A trapped particle with a non-parabolic dispersion

(a) A particle in three dimensions has the energy K + 9r², with ħ = 1 and K = 36p⁸ + 81p⁶, where p is the size of its momentum. Enclose its lowest level, written 9E₀.
(b) Enclose its lowest level with angular momentum ℓ = 1, written 9E₀. The rest is as in (a).

Bounds are rounded outwards (lower ones down, upper ones up). Gaps and percentages come from the rounded numbers as printed.

(a) In momentum space the trap acts as the kinetic energy and K as the potential. Renaming p as r and dividing by 9 gives H = −∇² + V. Here V = 4r⁸ + 9r⁶. The ground state has no node, so work among radial states. Here ∇²ψ = ψ″ + 2ψ′/r, with weight r².

For real W(r), integrating ‖ψ′ + Wψ‖² by parts gives H = A†A + U, with A = d/dr + W and U = V + div W − W², where div W = W′ + 2W/r (it is enough to treat ψ that vanish near r = 0). As A†A ≥ 0, E₀ ≥ inf U, and a number lies under U if the difference can be written with no negative term.

With W = ar, U = 4r⁸ + 9r⁶ − a²r² + 3a, and inf U is largest near a = 2.98. For W = 3r,
  div W = 9 and W² = 9r²
  U = 4r⁸ + 9r⁶ − 9r² + 9
  U − 35/6 = 4r⁸ + 9r⁶ − 9r² + 19/6 = (r² − 1/2)²(4r⁴ + 13r² + 93/8) + (3/8)(r² − 5/6)² ≥ 0
so E₀ ≥ 35/6 > 5.83.

With W = br⁴ + ar, U = (4 − b²)r⁸ + 9r⁶ − 2abr⁵ + 6br³ − a²r² + 3a, and inf U is largest near a = 2.92 and b = 2.00. For W = 2r⁴ + 3r,
  div W = 12r³ + 9 and W² = 4r⁸ + 12r⁵ + 9r²
  U = 9r⁶ − 12r⁵ + 12r³ − 9r² + 9
  U − 309/40 = 9r⁶ − 12r⁵ + 12r³ − 9r² + 51/40 = r(r − 3/4)²[(r − 2/3)²(9r + 27/2) + 179r/16 + 15/16] + (765/256)(r − 111/170)² + 87/87040 ≥ 0
so E₀ ≥ 309/40 > 7.72.

Upper bound. The mean energy of any trial state is at least E₀. The state ψ = e^(−ar²/2) has ⟨rⁿ⁺²⟩/⟨rⁿ⟩ = (n + 3)/(2a), and kinetic energy 3a/2. So ⟨H⟩ = 3a/2 + 945/(4a⁴) + 945/(8a³), which has a minimum near a = 4.41, and a = 4 gives E₀ ≤ 6 + 945/1024 + 945/512 = 8979/1024 < 8.77.

A more flexible state does better. Take ψ = (1 + 2r²)φ with φ = e^(−3r²), so that ψ′/φ = −12r³ − 2r. Averaging over the normalized φ², ⟨rⁿ⁺²⟩/⟨rⁿ⟩ = (n + 3)/12, so ⟨r²⟩ = 1/4, ⟨r⁴⟩ = 5/48, ⟨r⁶⟩ = 35/576, ⟨r⁸⟩ = 35/768, ⟨r¹⁰⟩ = 385/9216 and ⟨r¹²⟩ = 5005/110592. Then
  norm = ⟨4r⁴ + 4r² + 1⟩ = 5/12 + 1 + 1 = 29/12
  kinetic = ⟨144r⁶ + 48r⁴ + 4r²⟩ = 35/4 + 5 + 1 = 59/4
  potential = ⟨16r¹² + 52r¹⁰ + 40r⁸ + 9r⁶⟩ = 5005/6912 + 5005/2304 + 175/96 + 35/64 = 2275/432
and E₀ ≤ (59/4 + 2275/432)/(29/12) = 8647/1044 < 8.29.

So 7.72 ≤ E₀ ≤ 8.29, a gap of 7.0% of the zero-point energy. Numerically (uncertified) E₀ ≈ 8.156. On the same scale the lower bounds 5.83 and 7.72 miss it by 29% and 5.3%, and the upper bounds 8.77 and 8.29 by 7.5% and 1.6%.

(b) Here V = 4r⁸ + 9r⁶. Writing ψ = rYf(r), with Y a spherical harmonic, makes f a radial function in 5 dimensions, with ∇²f = f″ + 4f′/r and weight r⁴.

For real W(r), integrating ‖f′ + Wf‖² by parts gives H = A†A + U, with A = d/dr + W and U = V + div W − W², where div W = W′ + 4W/r (it is enough to treat f that vanish near r = 0).

With W = ar, U = 4r⁸ + 9r⁶ − a²r² + 5a, and inf U is largest near a = 3.90. For W = 4r,
  div W = 20 and W² = 16r²
  U = 4r⁸ + 9r⁶ − 16r² + 20
  U − 38/3 = 4r⁸ + 9r⁶ − 16r² + 22/3 = (r² − 2/3)²(4r⁴ + 43r²/3 + 146/9) + (10/9)(r² − 1/3)² ≥ 0
so E₀ ≥ 38/3 > 12.66.

With W = br⁴ + ar, U = (4 − b²)r⁸ + 9r⁶ − 2abr⁵ + 8br³ − a²r² + 5a, and inf U is largest near a = 3.47 and b = 2.00. For W = 2r⁴ + 17r/5,
  div W = 16r³ + 17 and W² = 4r⁸ + 68r⁵/5 + 289r²/25
  U = 9r⁶ − 68r⁵/5 + 16r³ − 289r²/25 + 17
  U − 467/30 = 9r⁶ − 68r⁵/5 + 16r³ − 289r²/25 + 43/30 = r(r − 2/3)²[(r − 1)²(9r + 42/5) + 8r² + 5r/3 + 2/15] + (1717/675)(r − 3/4)² + 31r/1350 + 1/400 ≥ 0
so E₀ ≥ 467/30 > 15.56.

Upper bound. The state f = e^(−ar²/2) has ⟨rⁿ⁺²⟩/⟨rⁿ⟩ = (n + 5)/(2a), and kinetic energy 5a/2. So ⟨H⟩ = 5a/2 + 3465/(4a⁴) + 2835/(8a³), which has a minimum near a = 5.13, and a = 5 gives E₀ ≤ 25/2 + 693/500 + 567/200 = 16721/1000 < 16.73.

A more flexible state does better. Take f = (1 + 4r²)φ with φ = e^(−15r²/4), so that f′/φ = r/2 − 30r³. Averaging over the normalized φ², ⟨rⁿ⁺²⟩/⟨rⁿ⟩ = (n + 5)/15, so ⟨r²⟩ = 1/3, ⟨r⁴⟩ = 7/45, ⟨r⁶⟩ = 7/75, ⟨r⁸⟩ = 77/1125, ⟨r¹⁰⟩ = 1001/16875 and ⟨r¹²⟩ = 1001/16875. Then
  norm = ⟨16r⁴ + 8r² + 1⟩ = 112/45 + 8/3 + 1 = 277/45
  kinetic = ⟨900r⁶ − 30r⁴ + r²/4⟩ = 84 − 14/3 + 1/12 = 953/12
  potential = ⟨64r¹² + 176r¹⁰ + 76r⁸ + 9r⁶⟩ = 64064/16875 + 176176/16875 + 5852/1125 + 21/25 = 22813/1125
and E₀ ≤ (953/12 + 22813/1125)/(277/45) < 16.20.

So 15.56 ≤ E₀ ≤ 16.20, a gap of 4.0% of the height above the bottom of the well. Numerically (uncertified) E₀ ≈ 16.013. On the same scale the lower bounds 12.66 and 15.56 miss it by 21% and 2.8%, and the upper bounds 16.73 and 16.20 by 4.5% and 1.2%.